An electron in a tetragonal nanocrystal with 20 facets

In nm, the crystal is cut out by x + y ≤ 7, x + z ≤ 7 and x + 2z ≤ 9, with their images under all sign changes and the exchange of x and y. Bound the lowest eigenvalue λ of the continuum −∇² with hard walls, and the confinement energy 38.1λ/m meV for an effective mass of m = 0.1 electron masses.

Bounds are rounded outwards (lower ones down, upper ones up). Gaps, percentages and energies in meV come from the printed bounds.

facet | copies | corners | area | distance from (0, 0, 0) | copies×area/distance
x + y = 7 | 4 | (5, 2, −2), (7/2, 7/2, −11/4), (2, 5, −2), (0, 7, 0), (2, 5, 2), (7/2, 7/2, 11/4), (5, 2, 2), (7, 0, 0) | 89√2/4 | 7√2/2 | 178/7
x + z = 7 | 8 | (7, 0, 0), (5, 2, 2), (5, −2, 2) | 4√2 | 7√2/2 | 64/7
x + 2z = 9 | 8 | (7/2, −7/2, 11/4), (5, −2, 2), (5, 2, 2), (7/2, 7/2, 11/4), (0, 0, 9/2) | 41√5/4 | 9√5/5 | 410/9

The volume is 623/3 + 224/3 + 246 = 1585/3, and a ball of that volume has a lower level (Faber–Krahn), so λ ≥ 0.3924. A trial state that is constant on scaled copies of the surface gives λ ≤ π²Σ(area/distance)/(3×volume) ≈ π²×80.127/(3×528.33), at most 0.4990.

The section at height z or −z has the area S = 98 − 4z² for 0 ≤ z ≤ 2, 82 + 32z − 16z² for 2 ≤ z ≤ 11/4 and 324 − 144z + 16z² for 11/4 ≤ z ≤ 9/2. By Faber–Krahn in the plane it costs at least V = (2.4048255…)²π/S, so the lowest level of −f″ + Vf is a lower bound. With each slab's least V, integrate −f″ + Vf = 0.354f downwards from f(9/2) = 0:

down to z | largest S | V ≥ | −f′/f
4.25 | 1.000 | 18.1 | 5.38
4 | 4.000 | 4.54 | 2.83
3.75 | 9.000 | 2.01 | 1.92
3.5 | 16.00 | 1.13 | 1.43
3.25 | 25.00 | 0.726 | 1.13
3 | 36.00 | 0.504 | 0.908
2.75 | 49.00 | 0.370 | 0.743
2.5 | 62.00 | 0.293 | 0.614
2.25 | 73.00 | 0.248 | 0.509
2 | 82.00 | 0.221 | 0.422
1.75 | 85.75 | 0.211 | 0.349
1.5 | 89.00 | 0.204 | 0.286
1.25 | 91.75 | 0.198 | 0.231
1 | 94.00 | 0.193 | 0.180
0.75 | 95.75 | 0.189 | 0.133
0.5 | 97.00 | 0.187 | 0.088
0.25 | 97.75 | 0.185 | 0.044
0 | 98.00 | 0.185 | 0.0019

With no node and f still growing at the middle, λ ≥ 0.354. Among states even under x → −x, y → −y and z → −z, Liu's Crouzeix–Raviart bound (9930 faces) puts the first two levels above 0.412 and 1.04. Given the second, Lehmann–Goerisch turns each Ritz upper bound into a lower one, here with polynomials on 76 tetrahedra:

degree | functions | lower | upper | gap/upper | time
2 | 100 | 0.4304 | 0.4397 | 2.1% | 20 ms
3 | 337 | 0.43405 | 0.43431 | 0.060% | 50 ms
4 | 800 | 0.434144 | 0.434202 | 0.013% | 0.1 s
6 | 2708 | 0.4341696 | 0.4341789 | 0.0021% | 0.6 s

With 0.4341696 ≤ λ ≤ 0.4341789, the energy is 165.418 to 165.423 meV, of which Faber–Krahn proves 90% and the slices 82%. The lowest level that is odd under x → −x lies in [0.79537, 0.79553], by the same method, so it is 137.61 to 137.68 meV higher. The lowest level that is odd under z → −z lies in [1.05838, 1.05872], by the same method, so it is 237.82 to 237.96 meV higher.